The bottom of a frustrated band on an infinite decorated chain of three sites per cell

The operator cᵢ† puts a particle on site i. H is the sum of h over all shifts of the site numbers by multiples of 3. Enclose the lowest one-particle energy E₀ for
  (a) h = (c₁†c₂ + 2c₁†c₃ + c₁†c₄ + c₁†c₅ − c₂†c₄ + c₂†c₅ + h.c.) + 2c₁†c₁ + c₂†c₂ − c₃†c₃
  (b) h = (−2c₁†c₂ − c₁†c₃ − 2c₁†c₄ − 2c₁†c₅ − c₂†c₄ + 2c₂†c₅ + h.c.) + 2c₂†c₂
  (c) h = (−c₁†c₂ − c₁†c₃ + 2c₁†c₄ − 2c₁†c₅ + 2c₂†c₄ + 2c₂†c₅ + h.c.) − c₂†c₂ + c₃†c₃
  (d) h = (2c₁†c₂ + c₁†c₃ + c₁†c₄ + c₁†c₅ + c₂†c₄ + c₂†c₅ + h.c.)

Bounds, including intermediate ones, are rounded outwards (lower ones down, upper ones up). Percentages come from the rounded numbers as printed.

(a) For amplitudes that gain a phase z = exp(ik) per cell, H becomes
  [2 + z + z⁻¹, 1 + z − z⁻¹, 2]
  [1 + z⁻¹ − z, 1 + z + z⁻¹, 0]
  [2, 0, −1]
Making every hopping negative can only lower E₀, as replacing ψ by |ψ| shows. The least ratio Hψ/ψ of any positive ψ is then a lower bound (Barta). With all hoppings negative and z = 1, (8, 8, 5) goes to (−34, −32, −21), so E₀ ≥ −17/4 = −4.25.

With the true signs, and x = cos k in [−1, 1], the leading minors of H + 2.9 are
  2x + 4.9 ≥ 2.9, least at x = −1
  8x² + 17.6x + 14.11 ≥ 4.51, least at x = −1
  15.2x² + 25.44x + 11.209 ≥ 0.5643, least at x ≈ −0.837
The last is never negative and the others are positive, so by Sylvester's criterion E₀ ≥ −2.9. But det(H + 2.8) = 14.4x² + 22.96x + 8.632 is −0.52 at x = −0.8, so a level lies below −2.8.

Hence −2.9 ≤ E₀ ≤ −2.8, a gap of 2.9% of the upper bound's depth below the spectrum's mean (at 2/3). Numerically (uncertified) E₀ ≈ −2.8491, so the lower bound has 51% of the slack.

(b) Now H(z) is
  [−2z − 2z⁻¹, −2 − 2z − z⁻¹, −1]
  [−2 − 2z⁻¹ − z, 2 + 2z + 2z⁻¹, 0]
  [−1, 0, 0]
With all hoppings negative and z = 1, (5, 4, 1) goes to (−41, −33, −5), so E₀ ≥ −33/4 = −8.25.

With the true signs, the leading minors of H + 6.3 are
  −4x + 6.3 ≥ 2.3, least at x = 1
  −24x² − 20x + 47.29 ≥ 3.29, least at x = 1
  −151.2x² − 130x + 289.627 ≥ 8.427, least at x = 1
So E₀ ≥ −6.3. But det(H + 6.2) = −148.8x² − 128x + 276.008 is −0.792 at x = 1, so a level lies below −6.2.

Hence −6.3 ≤ E₀ ≤ −6.2, a gap of 1.5% of the upper bound's depth below the spectrum's mean (at 2/3). Numerically E₀ ≈ −6.2088, so the lower bound has 91% of the slack.

(c) Now H(z) is
  [2z + 2z⁻¹, −1 − 2z + 2z⁻¹, −1]
  [−1 − 2z⁻¹ + 2z, −1 + 2z + 2z⁻¹, 0]
  [−1, 0, 1]
With all hoppings negative and z = 1, (8, 9, 1) goes to (−78, −85, −7), so E₀ ≥ −39/4 = −9.75.

With the true signs, the leading minors of H + 6.5 are
  4x + 6.5 ≥ 2.5, least at x = −1
  32x² + 48x + 18.75 ≥ 0.75, least at x = −0.75
  240x² + 356x + 135.125 ≥ 3.1083, least at x ≈ −0.742
So E₀ ≥ −6.5. But det(H + 6.4) = 236.8x² + 345.28x + 124.544 is −1.12 at x = −0.7, so a level lies below −6.4.

Hence −6.5 ≤ E₀ ≤ −6.4, a gap of 1.6% of the upper bound's depth below the spectrum's mean (at 0). Numerically E₀ ≈ −6.4303, so the lower bound has 70% of the slack.

(d) Now H(z) is
  [z + z⁻¹, 2 + z + z⁻¹, 1]
  [2 + z⁻¹ + z, z + z⁻¹, 0]
  [1, 0, 0]
With all hoppings negative and z = 1, (6, 6, 1) goes to (−37, −36, −6), so E₀ ≥ −37/6 ≥ −6.17.

With the true signs, the leading minors of H + 2.5 are
  2x + 2.5 ≥ 0.5, least at x = −1
  2x + 2.25 ≥ 0.25, least at x = −1
  3x + 3.125 ≥ 0.125, least at x = −1
So E₀ ≥ −2.5. But det(H + 2.4) = 1.84x + 1.824 is −0.016 at x = −1, so a level lies below −2.4.

Hence −2.5 ≤ E₀ ≤ −2.4, a gap of 4.2% of the upper bound's depth below the spectrum's mean (at 0). Numerically E₀ ≈ −2.4142, so the lower bound has 86% of the slack.